The mixture A₃B₂ in a two-dimensional trap, with Gaussian forces

Three bosons A of mass 3 and two bosons B of mass 4 move in ℝ², each with p²/2m + ½mx² (ħ = ω = 1). A pair at distance r has V = 2 exp(−r²) for AA, V = −8 exp(−r²) for AB and V = −4 exp(−r²) for BB. E is the ground-state energy.

Bounds, including those on the pairs' levels, are rounded outwards (lower ones down, upper ones up). The gap and percentages come from the printed numbers.

The total mass is 9 + 8 = 17. Post's identity makes H − 1 a sum of pair terms ½wp² + ½kr² + V, with k = mm′/17 and w = (m + m′)²/(17mm′). Bazley's projection certifies their levels.
pair | number | k | w | √(wk) | first order | level ≥
AA | 3 | 9/17 | 4/17 | 0.3529 | 0.3529 + 1.2000 | 1.1116
AB | 6 | 12/17 | 49/204 | 0.4118 | 0.4118 − 5.0526 | −6.1129
BB | 1 | 16/17 | 4/17 | 0.4706 | 0.4706 − 2.6667 | −2.6545
So E ≥ 1 + 3 × 1.1116 − 6 × 6.1129 − 2.6545 = −34.9971.

The internal kinetic energy of A₃ and B₂ can be reshared, since any normalized mix of pᵢ − P/N, pⱼ − P′/N′ and two species' relative momentum is conjugate to r, with P and P′ their total momenta. A share s from N bosons of total mass M gives like pairs w = 4s/M, and n unlike pairs √w = Σ√(s(N − 1)²/Mn) + √((M + M′)²/17MM′n). A gives 0.053 (was 9/17) to AA and 0.947 (was 8/17) to AB; B gives 0.724 (was 9/17) to AB and 0.276 (was 8/17) to BB (0.39 s to optimize).
pair | w, rounded down | √(wk) | first order | level ≥
AA | 0.053 × 4/9 ≥ 0.023555 | 0.1117 | 0.1117 + 1.6516 | 0.9085
AB | [√(0.947 × 2/27) + √(0.724 × 1/48) + √(17/432)]² ≥ 0.34344 | 0.4924 | 0.4924 − 4.7127 | −5.7708
BB | 0.276 × 1/2 ≥ 0.13800 | 0.3604 | 0.3604 − 2.8924 | −2.9509
Now E ≥ 1 + 3 × 0.9085 − 6 × 5.7708 − 2.9509 = −33.8502.

From above take exp(−½Σar²), with a = 0.53 for AA, 2.9 for AB and 2.7 for BB. A pair has ⟨r²⟩ = R and ⟨exp(−r²)⟩ = (1 + R)^(−1), where R is its resistance in a network of conductances a. Modes within A have stiffness 3 × 0.53 + 2 × 2.9 = 7.39 and within B have stiffness 3 × 2.9 + 2 × 2.7 = 14.1. Energies are rounded up.
pair | R | (1/2)a(1/m + 1/m′) | (1/2)kR | ⟨V⟩ | all such pairs
AA | 2/7.39 ≈ 0.2706 | 0.1767 | 0.0717 | 1.5741 | 5.4675
AB | (2/3)/7.39 + (1/2)/14.1 + 1/17.40 ≈ 0.18314 | 0.8459 | 0.0647 | −6.7616 | −35.1060
BB | 2/14.1 ≈ 0.14184 | 0.6750 | 0.0668 | −3.5031 | −2.7613
With the centre of mass, E ≤ −31.3998.

So −33.8502 ≤ E ≤ −31.3998. The gap 2.4504 is 5.0% of the trial state's Σ|⟨V⟩| = 48.8, and resharing closed 32% of Post's. Gaussians of the unrounded widths overshoot the reshared levels by totals of 2.3425 for AA, 0.0691 for AB and 0.0010 for BB, leaving 0.0378 for the trial state's extra kinetic energy and rounding. Attraction wins, as E is below the free 5. Without the trap this state has internal energy −33.069 or less, so some of the atoms bind by themselves.

Changing only AB gives:
V for AB | A's share to AB | Post | reshared | upper
8 exp(−r²) | 0.64 | 13.329 | 13.501 | 20.904
−4 exp(−r²) | 0.9 | −14.308 | −13.740 | −11.709
−16 exp(−r²) | 0.973 | −78.214 | −76.063 | −73.288